How much charge puts BLi⁷⁺'s 3dδ level at −3.125?

An electron in ℝ³ has H = −½Δ − λ(5/r_A + 3/r_B) in atomic units, with A and B fixed 0.6 apart. 3dδ is the lowest level with axial angular momentum 2. We enclose the coupling λ at which its energy is −3.125.

Bounds are rounded outwards (lower ones down, upper ones up), and the denominator ⟨P·WP⟩ is rounded down. Gaps come from the printed bounds.

Put ξ = (r_A+r_B)/0.6, η = (r_B−r_A)/0.6 and ψ = (x+iy)²e^(−0.75ξ)P(ξ,η), with AB along z. Times 2r_Ar_B, the equation becomes LP = λWP, with W = 4.8ξ + 1.2η ≥ 3.6 and
LP = −(ξ²−1)(P_ξξ − 1.5P_ξ) − 6ξ(P_ξ − 0.75P) − (1−η²)(P_ηη − 0.5625P) + 6ηP_η.
L is symmetric for the weight [(ξ²−1)(1−η²)]²e^(−1.5ξ), under which ξ and η are independent, with ⟨ξ⟩ = 145/39, ⟨ξ²⟩ = 619/39, ⟨ξ³⟩ = 9023/117, ⟨ξ⁴⟩ = 148199/351, ⟨η²⟩ = 1/7, ⟨η⁴⟩ = 1/21, ⟨η⁶⟩ = 5/231 and ⟨η⁸⟩ = 5/429.

λ is the lowest eigenvalue of this problem, and Temple's bound needs a floor ρ under the second. The values of 1/λ are the eigenvalues of the attraction relative to −½Δ + 3.125. For one charge Z they are (2/5)Z times 1/3 (once), 1/4, 1/5, …, from hydrogen's levels at m = 2. By Weyl's inequality, the sum's second is at most A's second plus B's first. So 1/λ₂ ≤ (2)(1/4) + (6/5)(1/3), and ρ = 10/9 will do. Adding the two top ones already gives λ ≥ 15/16.

L acts as
L(1) = 0.5625 + 4.5ξ − 0.5625η²,
L(η) = 6.5625η + 4.5ξη − 0.5625η³,
L(ξ) = −1.5 − 5.4375ξ + 6ξ² − 0.5625ξη²,
L(η²) = −2 + 14.5625η² + 4.5ξη² − 0.5625η⁴,
so P = 54 + ξ + 11η + 3η² has LP = 22.875 + 237.5625ξ + 72.1875η + 6ξ² + 49.5ξη + 13.3125η² + 12.9375ξη² − 6.1875η³ − 1.6875η⁴ and WP = 259.2ξ + 64.8η + 4.8ξ² + 54ξη + 13.2η² + 14.4ξη² + 3.6η³.
Then ⟨P·LP⟩/⟨P·WP⟩ ≈ 59734.003/62066.402, the mean, is between 0.96242 and 0.962421, so λ ≤ 0.962421. The residual f = LP − 0.96WP is
22.875 − 11.2695ξ + 9.9795η + 1.392ξ² − 2.34ξη + 0.6405η² − 0.8865ξη² − 9.6435η³ − 1.6875η⁴.
Averaged over η, f² is about 530.86 − 526.14ξ + 194.39ξ² − 31.727ξ³ + 1.9377ξ⁴, and its exact coefficients give ⟨f²⟩ ≤ 31.4. The variance is at most ⟨f²/W⟩/⟨P·WP⟩, and W ≥ 3.6 puts that under 31.4/(3.6×62066.402) ≤ 0.000141. Temple's bound, mean − variance/(ρ − mean), is λ ≥ 0.96242 − 0.000141/(10/9 − 0.962421) ≥ 0.96147.

Goerisch's device recovers what W ≥ 3.6 wastes: for any polynomial w, ⟨f²/W⟩ ≤ 2⟨fw⟩ − ⟨Ww²⟩ + ⟨(f−Ww)²⟩/3.6. From 8.73 at w = 0, the best w of degrees (0,1) in ξ and η gives 6.41 (λ ≥ 0.961725), (1,2) gives 4.49 (λ ≥ 0.961933), (1,4) gives 4.38 (λ ≥ 0.961945), (2,6) gives 2.28 (λ ≥ 0.962172) and (4,8) gives 1.60 (λ ≥ 0.962246).

At w = 0, dropping any term but the 54 from 54 + ξ + 11η + 3η² leaves [0.942, 0.965] without 11η, [0.9598, 0.9627] without ξ and [0.9598, 0.9625] without 3η².

Lehmann's method maximizes Temple's bound over all P of given degrees in ξ and η, still with ρ = 10/9. The small w has the same degrees as P, and the large w, which the gap refers to, one more in ξ and two more in η. Each row raises whichever degree turns out to help more.
degrees | λ ≥ (small w) | λ ≥ (large w) | λ ≤ | gap/λ | time
(0,0) | 0.9403 | 0.9578 | 0.9646 | 0.71% | 1 ms
(0,1) | 0.9583 | 0.9612 | 0.9628 | 0.17% | 2 ms
(1,1) | 0.96053 | 0.96190 | 0.96249 | 0.061% | 4 ms
(1,2) | 0.96199 | 0.96222 | 0.96242 | 0.021% | 7 ms
(2,2) | 0.962287 | 0.962346 | 0.962398 | 0.0054% | 20 ms
(3,2) | 0.962352 | 0.962377 | 0.962396 | 0.0020% | 20 ms
(4,2) | 0.9623691 | 0.9623860 | 0.9623946 | 0.00089% | 40 ms
(4,3) | 0.9623861 | 0.9623897 | 0.9623942 | 0.00047% | 70 ms
(5,3) | 0.9623912 | 0.9623924 | 0.9623941 | 0.00018% | 0.1 s

By scaling, charges 5 and 3 at the distance 0.6λ have the energy (−3.125)/λ². By the virial theorem, distance times energy falls as they part, so BLi⁷⁺ at 0.6 has 3dδ below (−3.125)/0.962395 ≤ −3.247.